Certified correlations of the spin-½ XX J₁–J₃ chain

Each site n ∈ ℤ has a spin Sₙ of length ½ (ħ = 1), and

H = Σₙ [SˣₙSˣₙ₊₁ + SʸₙSʸₙ₊₁ + 0.25 (SˣₙSˣₙ₊₃ + SʸₙSʸₙ₊₃)].

Bound the mean of O = SˣₙSˣₙ₊₂ + SʸₙSʸₙ₊₂, averaged over n, in every ground state, and then other correlations.

Bounds are rounded outwards (lower ones down, upper ones up). Widths come from the printed bounds.

The spectrum of O runs from −0.5 to 0.5. A matrix-product state of bond dimension χ = 48 has energy at most U = −0.3675 per site. A ground state of H is a trial state for H + tΣₙO, so if that operator's energy is at least L(t), then t⟨O⟩ ≥ L(t) − U.

For t = 0.5, that operator is the sum of the translates of

K = 0.24 (Sˣ₁Sˣ₂ + Sʸ₁Sʸ₂) + 0.26 (Sˣ₂Sˣ₃ + Sʸ₂Sʸ₃) + 0.26 (Sˣ₃Sˣ₄ + Sʸ₃Sʸ₄) + 0.24 (Sˣ₄Sˣ₅ + Sʸ₄Sʸ₅) + 0.125 (Sˣ₁Sˣ₄ + Sʸ₁Sʸ₄) + 0.125 (Sˣ₂Sˣ₅ + Sʸ₂Sʸ₅) + 0.18 (Sˣ₁Sˣ₃ + Sʸ₁Sʸ₃) + 0.14 (Sˣ₂Sˣ₄ + Sʸ₂Sʸ₄) + 0.18 (Sˣ₃Sˣ₅ + Sʸ₃Sʸ₅).

The sectors of K begin at −0.288 for total Sᶻ = ±½, −0.162 for ±3/2 and 0 for ±5/2. So ⟨O⟩ ≥ (−0.288 + 0.3675)/0.5 ≥ 0.159.

For t = −1, take

K = 0.15 (Sˣ₁Sˣ₂ + Sʸ₁Sʸ₂) + 0.35 (Sˣ₂Sˣ₃ + Sʸ₂Sʸ₃) + 0.35 (Sˣ₃Sˣ₄ + Sʸ₃Sʸ₄) + 0.15 (Sˣ₄Sˣ₅ + Sʸ₄Sʸ₅) + 0.125 (Sˣ₁Sˣ₄ + Sʸ₁Sʸ₄) + 0.125 (Sˣ₂Sˣ₅ + Sʸ₂Sʸ₅) − 0.4 (Sˣ₁Sˣ₃ + Sʸ₁Sʸ₃) − 0.2 (Sˣ₂Sˣ₄ + Sʸ₂Sʸ₄) − 0.4 (Sˣ₃Sˣ₅ + Sʸ₃Sʸ₅).

The sectors of K begin at −0.682 for total Sᶻ = ±½, −0.481 for ±3/2 and 0 for ±5/2. So ⟨O⟩ ≤ (−0.682 + 0.3675)/(−1) ≤ 0.315.

Averaged over translations, any state's density matrix on S₁…S₇ has equal marginals on its first and last six spins. Minimizing the energy over all such matrices, at round values of t picked with hindsight from the optimization below, gives:

t | L(t) | ⟨O⟩
−2 | −0.957 | ≤ 0.295
−1 | −0.655 | ≤ 0.288
−0.5 | −0.513 | ≤ 0.291
0.2 | −0.3356 | ≥ 0.159
0.5 | −0.278 | ≥ 0.179
1 | −0.359 | ≥ 0.008

With t optimized for each side, and shown rounded, the interval closes as follows. Each row rests on separate certificates, which are not printed. Widths are fractions of the operator's spectral range.

cluster | L(0) | best t (lower, upper) | ⟨O⟩ | width | time
S₁…S₄ | −0.442 | 0.62, −1.18 | 0.087 to 0.389 | 30% | 0.04 s
S₁…S₅ | −0.395 | 0.549, −1.156 | 0.164 to 0.311 | 15% | 0.05 s
S₁…S₆ | −0.395 | 0.549, −1.26 | 0.164 to 0.309 | 15% | 0.08 s
S₁…S₇ | −0.382 | 0.41, −0.80 | 0.181 to 0.287 | 11% | 0.2 s

Without any U, S₁…S₇ allows −0.354 to 0.354; with U = −0.312 (χ = 1), 0.079 to 0.320; with U = −0.3601 (χ = 2), 0.165 to 0.295.

The same method bounds other means. The last two columns, from the density matrix that gives L(0) and from the trial state, are uncertified.

operator | spectral range | proved on S₁…S₇ | width | at L(0) | trial state
SˣₙSˣₙ₊₁ + SʸₙSʸₙ₊₁ | 1 | −0.327 to −0.294 | 3.3% | −0.322 | −0.313
SˣₙSˣₙ₊₃ + SʸₙSʸₙ₊₃ | 1 | −0.293 to −0.169 | 12% | −0.241 | −0.218
SᶻₙSᶻₙ₊₁ | 0.5 | −0.126 to −0.048 | 16% | −0.088 | −0.082
SᶻₙSᶻₙ₊₂ | 0.5 | −0.049 to 0.040 | 18% | −0.007 | −0.005
SˣₙSˣₙ₊₂ + SʸₙSʸₙ₊₂ | 1 | 0.181 to 0.287 | 11% | 0.242 | 0.232
SᶻₙSᶻₙ₊₃ | 0.5 | −0.069 to 0.013 | 16% | −0.026 | −0.018
SᶻₙSᶻₙ₊₄ | 0.5 | −0.065 to 0.051 | 23% | −0.008 | −0.004
SˣₙSˣₙ₊₄ + SʸₙSʸₙ₊₄ | 1 | 0.143 to 0.299 | 16% | 0.230 | 0.196
SˣₙSˣₙ₊₅ + SʸₙSʸₙ₊₅ | 1 | −0.295 to −0.131 | 16% | −0.241 | −0.182

These averages over n have consequences. The spins Sₙ and Sₙ₊₁ are entangled for at least some n, as −0.294 < −0.25, the limit for separable states. The signs of ⟨SᶻₙSᶻₙ₊₂⟩, ⟨SᶻₙSᶻₙ₊₃⟩ and ⟨SᶻₙSᶻₙ₊₄⟩ stay open.